Bounding an observable with 2-RDM conditions: 6 electrons in 6 orbitals of the molecule CCB1CO1 with its C2–B bond stretched to 2.40 Å

The molecule C₃H₇BO (SMILES CCB1CO1, with its heavy atoms numbered from the left), with its C2–B bond stretched from 1.57 to 2.40 Å. Bond lengths in Å: B–O 1.32. We keep 6 electrons in 6 localized RHF/6-31G orbitals, and freeze the other 32. Filled in the mean field: 1 = σ(B–O), 2 = p(O), 3 = σ(C2–B). Empty: 4 = σ*(C2–B), 5 = p(B), 6 = σ*(B–O).

H = Σ h_pq E_pq + ½ Σ (pq|rs)(E_pq E_rs − δ_qr E_ps), where E_pq = a_p†a_q + b_p†b_q, and a and b annihilate up and down electrons. Our bounds are for this finite model, defined by these rounded integrals, with h_pq = h_qp, (pq|rs) = (qp|rs) = (rs|pq) and all others zero. Repulsion integrals under 8 were replaced by their mean field. All energies are in millihartree.
h11 = −3509, h22 = −2908, h33 = −1896, h44 = −1617, h55 = −2028, h66 = −2055, h13 = −44, h14 = −83, h16 = 297, h25 = 221, h34 = 280, h36 = −111, h46 = 137
(11|11) = 822, (11|22) = 643, (11|33) = 275, (11|44) = 286, (11|55) = 435, (11|66) = 619, (22|22) = 686, (22|33) = 232, (22|44) = 241, (22|55) = 396, (22|66) = 508, (33|33) = 466, (33|44) = 456, (33|55) = 346, (33|66) = 320, (44|44) = 485, (44|55) = 342, (44|66) = 323, (55|55) = 477, (55|66) = 450, (66|66) = 553
(12|12) = 64, (14|14) = 10, (15|15) = 14, (16|16) = 134, (25|25) = 74, (26|26) = 24, (34|34) = 141, (35|35) = 34, (36|36) = 22, (45|45) = 28, (46|46) = 20, (56|56) = 36
(11|14) = 36, (11|16) = −137, (11|25) = −83, (11|34) = −81, (11|36) = 43, (11|46) = −39, (22|14) = 36, (22|16) = −131, (22|25) = −128, (22|34) = −59, (22|36) = 31, (22|46) = −25, (33|14) = −18, (33|16) = 43, (33|25) = 41, (33|36) = −22, (33|46) = 16, (44|14) = −18, (44|16) = 38, (44|25) = 36, (44|34) = 34, (44|36) = −16, (44|46) = 15, (55|13) = 10, (55|16) = 26, (55|25) = 30, (55|34) = −104, (66|14) = 16, (66|16) = −43, (66|25) = −24, (66|34) = −97, (66|36) = 19, (66|46) = −14
(12|26) = −17, (12|35) = 12, (12|45) = −11, (12|56) = 31, (13|16) = 13, (13|34) = −11, (14|16) = −26, (14|25) = −16, (15|26) = 16, (15|35) = 10, (15|45) = −9, (15|56) = 12, (16|25) = 76, (16|34) = −20, (16|36) = −8, (16|46) = 10, (23|35) = 9, (23|45) = −8, (24|35) = −8, (25|34) = −18, (25|36) = −8, (25|46) = 9, (35|45) = −30, (35|56) = 17, (36|46) = −19, (45|56) = −15

We want two-sided bounds on A = n2, the number of electrons in p(O), in the lowest singlet. Which conditions matter for it? The variational 2-RDM (two-electron reduced density matrix) lower bound, or bootstrap, is a semidefinite program. Its unknowns are the one- and two-body moments (expectation values), and it minimizes ⟨H⟩ under conditions that the true state meets. The moments that it finds, the minimizer, need not be those of any state. They can be taken real, and averaged over spin rotations and the changes of orbitals' signs that leave H unchanged. We start with the sum rules ⟨N⟩ = 6, ⟨E_pq N⟩ = 6⟨E_pq⟩ and ⟨S²⟩ = 0, and with ⟨O†O⟩ ≥ 0 for every O that removes two electrons (the P condition), adds two (Q) or moves one (G). To bound A, we minimize ⟨A⟩ or ⟨−A⟩ instead, with the ceiling ⟨H⟩ ≤ −10238.85, which is just above the energy of the trial state. At each step we try further conditions, going on to larger ones, up to a limit, if none gains much. We shortlist them by their results, and from that list keep the cheapest that narrows the range at least half as much as the best. Tables also give the gain in the energy bound.

For orbital 1, say, α1 = a1†a1, β1 = b1†b1, α1′ = 1 − α1, n1 = E11, m1 = 2 − n1, S1 is its spin, and z1 and s1 project on zero and single occupation. A configuration lists the number of electrons in each orbital. We compare with a trial state, here the lowest singlet eigenvector, at −10238.861. Its main configurations, with their weights rounded down, are 222000 93.4%, 220200 4.2%, 112011 0.58%, 202020 0.45%, 212010 0.36%, 022002 0.28%. Numbers are computed in floating point unless they are called proved. Proved bounds are rounded outwards. Unproved energies and gains can be off by 1 in their last digit, as we round them so that they add up. Working uses the printed numbers, an expectation value given without working uses the unrounded moments, and a 0 may be a small number rounded.

The trial state has ⟨A⟩ = 1.9766. Adding λA to H, made Hermitian, would change its energy by λ⟨A⟩ − ½χλ² to second order, with χ = 0.093 per hartree. So actual states with a small extra energy g can shift ⟨A⟩ by about √(2χg). P, Q and G bound the energy by −10242.750, which is g = 3.900 below the ceiling, and that suggests a range of ±0.0269. Diagonalizing H + λA for all λ shows that actual singlet states within that g shift it by −0.0365 and +0.0182 at most.

Step 1. The range is 1.9301 to 1.9924, a width of 0.0623. We always look at the end that is further from the trial state's value. Here that is the lower end, the minimizer of ⟨A⟩. We show a few of the moments, rounded, in units of 10⁻⁴. We mostly pick ones that differ a lot from the trial state's, or that A or a test below depends on.
moment | meaning | trial state | minimizer
m2 | holes in p(O) | 234 | 699
n2 | electrons in p(O) | 19766 | 19301
n5 | electrons in p(B) | 249 | 702
z3 | σ(C2–B) empty | 441 | 473
m3n5 | holes in σ(C2–B) times electrons in p(B) | 77 | 413
E52 | an electron from p(O) to p(B) | 780 | 1605
E52² | a pair from p(O) to p(B) | −1373 | −2386
Against the trial state, the minimizer changes the terms of H that move no electrons by +30.99. Among the others, it saves most on moving a pair from p(O) to p(B) (−7.50), then an electron from p(O) to p(B) (−6.29), then two electrons from σ(B–O) and p(O) to p(B) and σ*(B–O) (−4.24).
With K = n4 + n5 + n6 electrons excited, ⟨K(K − 1)⟩/⟨K⟩ would be 1 for double excitations alone. It is 1.03 in the trial state and 1.40 in the minimizer, whose excitations come in larger bunches.

In the first two steps we search separately for broken equations ⟨[H, E_pq]⟩ = 0, and may reserve a numbered test for one of them, even if other kinds of test promise more. To find the other numbered tests, we scan thousands of simple inequalities at the minimizer, and pick a few that it breaks, favouring short ones with a large estimated gain.

(1) An eigenstate's energy doesn't change to first order when p(B) is rotated into p(O), so ⟨[H, E25]⟩ = 0. We write out the commutator's largest terms, with the moments as plain numbers, and add the others last.
⟨[H, E25]⟩ = ⟨−566 E52 − 158 E52² − 157 E61E52 − 128 m2 + 79 m2n5 + 73 m3 − 72 n4 + …⟩ = −566(0.1605) − 158(−0.2386) − 157(−0.1728) − 128(0.0699) + 79(0.1045) + 73(0.0972) − 72(0.0967) + 1.73 ≈ −24.84, which is impossible.

(2) W = S2·S3 − S3·S5 vanishes unless σ(C2–B) has an unpaired electron. If only orbital 2 has one too, W ≥ −¾, and if only 5 has, W ≥ −¼. If both have, W is 0 in the quartet and ±½√3 in the doublets. So, rounding down, W ≥ −⅞ s3.
⟨⅞ s3 + S2·S3 − S3·S5⟩ = ⅞(26) + (−39) − 25 ≈ −41, which is impossible. The trial state gives 15.8.

(3) X = β4 + β5 − α3′ takes integer values, so X(X − 1) ≥ 0.
⟨½X(X − 1)⟩ = ⟨α3′ − α3′β4 − α3′β5 + β4β5⟩ = 486 − 468 − 111 + 69 = −24, which is impossible. The trial state gives 8.2.

Erdahl's T1 condition is ⟨O†O + OO†⟩ ≥ 0 for any sum O of products of three annihilators. The three-body terms cancel. T2 is like T1, but for products of a creator followed by two annihilators. T2′ extends T2 by letting each of its two squares add its own single annihilators, on any of the same orbitals, to O. Three sets in braces give the orbitals for each of O's three factors. We can ask that a few orbitals have a positive reduced density matrix, with only the electron numbers and spins that the other orbitals can complete. Its higher moments are new unknowns, shared with any other condition on those orbitals. A triangle inequality says that the probabilities of an occupation pattern on three spin orbitals and of its opposite have a nonnegative sum. The Brillouin conditions are ⟨[H, E_pq]⟩ = 0, which holds in any eigenstate. The stability condition is ⟨[O†, [H, O]]⟩ ≥ 0 for every combination O of the E_pq, which keeps N and S and so can't lower the energy.
A condition's cost is its number of Lagrange multipliers: one for an equation or inequality, and r(r + 1)/2 for each spin block with r rows, which makes 2034 for P, Q and G.
To search for good orbitals for a type of condition, we estimate the gains of many choices for the end that we look at, solve with up to three of the most promising, and list the best for that end. Other candidates may just take the orbitals of a numbered test. In all we solve with 16 conditions, and list 10.
condition | cost | energy gain | least ⟨A⟩ | greatest ⟨A⟩ | width
(1) alone | 1 | 0.000 | 1.9327 | 1.9920 | 0.0593
(3) alone | 1 | 0.189 | 1.9324 | 1.9924 | 0.0600
Brillouin conditions | 15 | 0.000 | 1.9329 | 1.9919 | 0.0590
density matrix of {2,3,5} | 105 | 0.242 | 1.9331 | 1.9924 | 0.0593
(2) for every choice of orbitals | 120 | 0.095 | 1.9311 | 1.9923 | 0.0612
T2′ on {2,3}†{3}{4,5} | 146 | 0.238 | 1.9352 | 1.9924 | 0.0572
all triangle inequalities | 440 | 0.222 | 1.9329 | 1.9923 | 0.0594
T1 on {3,5}{2,4,5}{1,2,3,4} | 480 | 1.204 | 1.9427 | 1.9912 | 0.0485
T2 on {2,3,4,5}†{3,4}{4,5} | 484 | 0.535 | 1.9384 | 1.9923 | 0.0539
stability condition | 666 | 0.000 | 1.9301 | 1.9924 | 0.0623
The Brillouin conditions close 0% of the energy gap, and 5% of the range. We keep T1 on {3,5}{2,4,5}{1,2,3,4}.

Step 2. We look at the lower end, the minimizer of ⟨A⟩.
moment | meaning | trial state | minimizer
m2 | holes in p(O) | 234 | 573
n2 | electrons in p(O) | 19766 | 19427
n5 | electrons in p(B) | 249 | 597
z3 | σ(C2–B) empty | 441 | 464
E52² | a pair from p(O) to p(B) | −1373 | −2110
⟨K(K − 1)⟩/⟨K⟩ is 1.21, against 1.03 in the trial state.

(4) This tests the amplitude for moving two electrons from σ(C2–B) and p(B) to p(O) and σ*(B–O) with the T2 operators u = b3†a2a3, v = b3†a3a5 and w = b6†a3a5, writing (u,v) for ⟨u†v + vu†⟩.
(u,u) = ⟨α2α3β3′ + α2′α3′β3⟩ = ⟨β3′ + α2′α3′ − α2′β3′ − α3′β3′⟩ = 495 + 36 − 65 − 464 = 2
(v,v) = ⟨α3β3′α5 + α3′β3α5′⟩ = ⟨α3′ − α3′β3′ − α3′α5 + β3′α5⟩ = 495 − 464 − 63 + 61 = 29
(w,w) = ⟨α3α5β6′ + α3′α5′β6⟩ = ⟨α5 − α3′α5 + α3′β6 − α5β6⟩ = 298 − 63 + 31 − 50 = 216
(u,v) = ⟨a5†a2α3′ − a5†a2β3′⟩ = 26 − 36 = −10
(u,w) = ⟨a2†b6†b3a5⟩ = −25
(v,w) = ⟨b6†b3α3′ − b6†b3α5⟩ = −6 − 27 = −33
For O = 5u + 2v + w, (O,O) = 25(2) + 4(29) + 216 + 20(−10) + 10(−25) + 4(−33) = −200, which is impossible. The trial state gives 150.

Braces limit O to some orbitals. Doublet or quartet limits O to that spin.
We solve with 27 conditions, and list 10. From a long list like this one we also drop some at random, but never the best of all for that end.
condition | cost | energy gain | least ⟨A⟩ | greatest ⟨A⟩ | width
(4) alone | 1 | 0.013 | 1.9430 | 1.9912 | 0.0482
Brillouin conditions | 15 | 0.063 | 1.9453 | 1.9906 | 0.0453
T2 on {3,6}†{3}{2,5} | 46 | 0.023 | 1.9434 | 1.9912 | 0.0478
T2′ on {1,2} | 81 | 0.000 | 1.9427 | 1.9912 | 0.0485
T2′ on {1,3,4} | 606 | 0.068 | 1.9430 | 1.9910 | 0.0480
quartet T2 on {1,2,3,4,5,6}†{2,4,5}{3,4,5} | 666 | 0.469 | 1.9473 | 1.9907 | 0.0434
stability condition | 666 | 0.000 | 1.9427 | 1.9912 | 0.0485
density matrix of {1,3,4,6} | 860 | 1.182 | 1.9532 | 1.9886 | 0.0354
T1 on {1,3,4,5,6} | 875 | 0.820 | 1.9488 | 1.9894 | 0.0406
T2′ on {1,3,4,6}†{2,5}{3,4} | 1126 | 0.487 | 1.9472 | 1.9906 | 0.0434
We keep the density matrix of {1,3,4,6}.

Step 3. We look at the lower end, the minimizer of ⟨A⟩.
moment | meaning | trial state | minimizer
m2 | holes in p(O) | 234 | 468
n2 | electrons in p(O) | 19766 | 19532
n5 | electrons in p(B) | 249 | 477
m2n5 | holes in p(O) times electrons in p(B) | 332 | 687
E52² | a pair from p(O) to p(B) | −1373 | −1969

(5) This tests the amplitude for moving two electrons from p(O) and p(B) to σ(B–O) and σ*(B–O) with the T1 operators u = a2a3a5, v = a1a3a6 and w = a1a3a4.
(u,u) = ⟨α2α3α5 + α2′α3′α5′⟩ = ⟨α5 + α2′α3′ − α2′α5 − α3′α5⟩ = 239 + 28 − 218 − 47 = 2
(v,v) = ⟨α1α3α6 + α1′α3′α6′⟩ = ⟨α6 + α1′α3′ − α1′α6 − α3′α6⟩ = 89 + 7 − 75 − 16 = 5
(w,w) = ⟨α1α3α4 + α1′α3′α4′⟩ = ⟨α4 + α1′α3′ − α1′α4 − α3′α4⟩ = 473 + 7 − 12 − 455 = 13
(u,v) = ⟨a1†a6†a5a2⟩ = −5
(u,w) = ⟨a2†a5†a4a1⟩ = 4
(v,w) = ⟨a6†a4 − a6†a4α1′ − a6†a4α3′⟩ = −49 − (−21) − (−29) = 1
For O = 5u + 3v − w, (O,O) = 25(2) + 9(5) + 13 + 30(−5) − 10(4) − 6(1) = −88, which is impossible. The trial state gives 9.

We solve with 19 conditions, and list 10.
condition | cost | energy gain | least ⟨A⟩ | greatest ⟨A⟩ | width
(5) alone | 1 | 0.054 | 1.9537 | 1.9886 | 0.0349
Brillouin conditions | 15 | 0.014 | 1.9548 | 1.9880 | 0.0332
T1 on {3}{1,2}{4,5,6} | 99 | 0.056 | 1.9538 | 1.9885 | 0.0347
T2 on {3,4}†{2,5}{3,6} | 172 | 0.004 | 1.9533 | 1.9886 | 0.0353
quartet T2 on {3,4,5,6}†{2,5,6}{3,5,6} | 300 | 0.026 | 1.9535 | 1.9885 | 0.0350
all triangle inequalities | 440 | 0.000 | 1.9532 | 1.9886 | 0.0354
density matrix of {1,2,5,6} | 860 | 0.398 | 1.9571 | 1.9874 | 0.0303
density matrices of {1,2,5,6} and {2,3,4,5} | 1720 | 0.778 | 1.9614 | 1.9858 | 0.0244
all of T1 | 2695 | 0.912 | 1.9632 | 1.9851 | 0.0219
quartet T2 on {1,2,3,4,5}†{1,3,4,5,6}{2,3,4,5,6} | 2850 | 0.850 | 1.9625 | 1.9855 | 0.0230
We keep the density matrices of {1,2,5,6} and {2,3,4,5}.

Step 4. We look at the lower end, the minimizer of ⟨A⟩.
moment | meaning | trial state | minimizer
m2 | holes in p(O) | 234 | 386
n2 | electrons in p(O) | 19766 | 19614
n5 | electrons in p(B) | 249 | 402
E52 | an electron from p(O) to p(B) | 780 | 1132
E52² | a pair from p(O) to p(B) | −1373 | −1813

We solve with 14 conditions, and list 9.
condition | cost | energy gain | least ⟨A⟩ | greatest ⟨A⟩ | width
Brillouin conditions | 15 | 0.004 | 1.9624 | 1.9853 | 0.0229
density matrices of {1,2,3}, {1,2,4}, {1,3,5} and {1,4,5} | 420 | 0.003 | 1.9614 | 1.9858 | 0.0244
all triangle inequalities | 440 | 0.000 | 1.9614 | 1.9858 | 0.0244
stability condition | 666 | 0.000 | 1.9614 | 1.9858 | 0.0244
density matrix of {3,4,5,6} | 860 | 0.172 | 1.9638 | 1.9849 | 0.0211
T2′ on {1,2,3,5,6}†{2,3,5}{2,3,5} | 1660 | 0.011 | 1.9616 | 1.9858 | 0.0242
T1 on {3,5,6}{2,3,4,5}{1,2,3,4,5} | 1675 | 0.190 | 1.9640 | 1.9848 | 0.0208
all of T1 | 2695 | 0.271 | 1.9651 | 1.9843 | 0.0192
quartet T2 | 4095 | 0.274 | 1.9652 | 1.9842 | 0.0190
We keep the density matrix of {3,4,5,6}.

For comparison, we add whole conditions to P, Q and G in place of ours.
condition | cost | energy gap | width | width with the Brillouin conditions too
all of T1 | 2695 | 0.795 | 0.0256 | 0.0242
all of T2′ | 30201 | 0.094 | 0.0089 | 0.0084

For the conditions that we kept, the Lagrange multipliers write A and −A as constants plus terms with nonnegative expectation values (sum-of-squares certificates, too long to print). Rounding them and the trial state, checking in exact arithmetic and rounding the result outwards proves 1.9638 ≤ ⟨A⟩ ≤ 1.9849.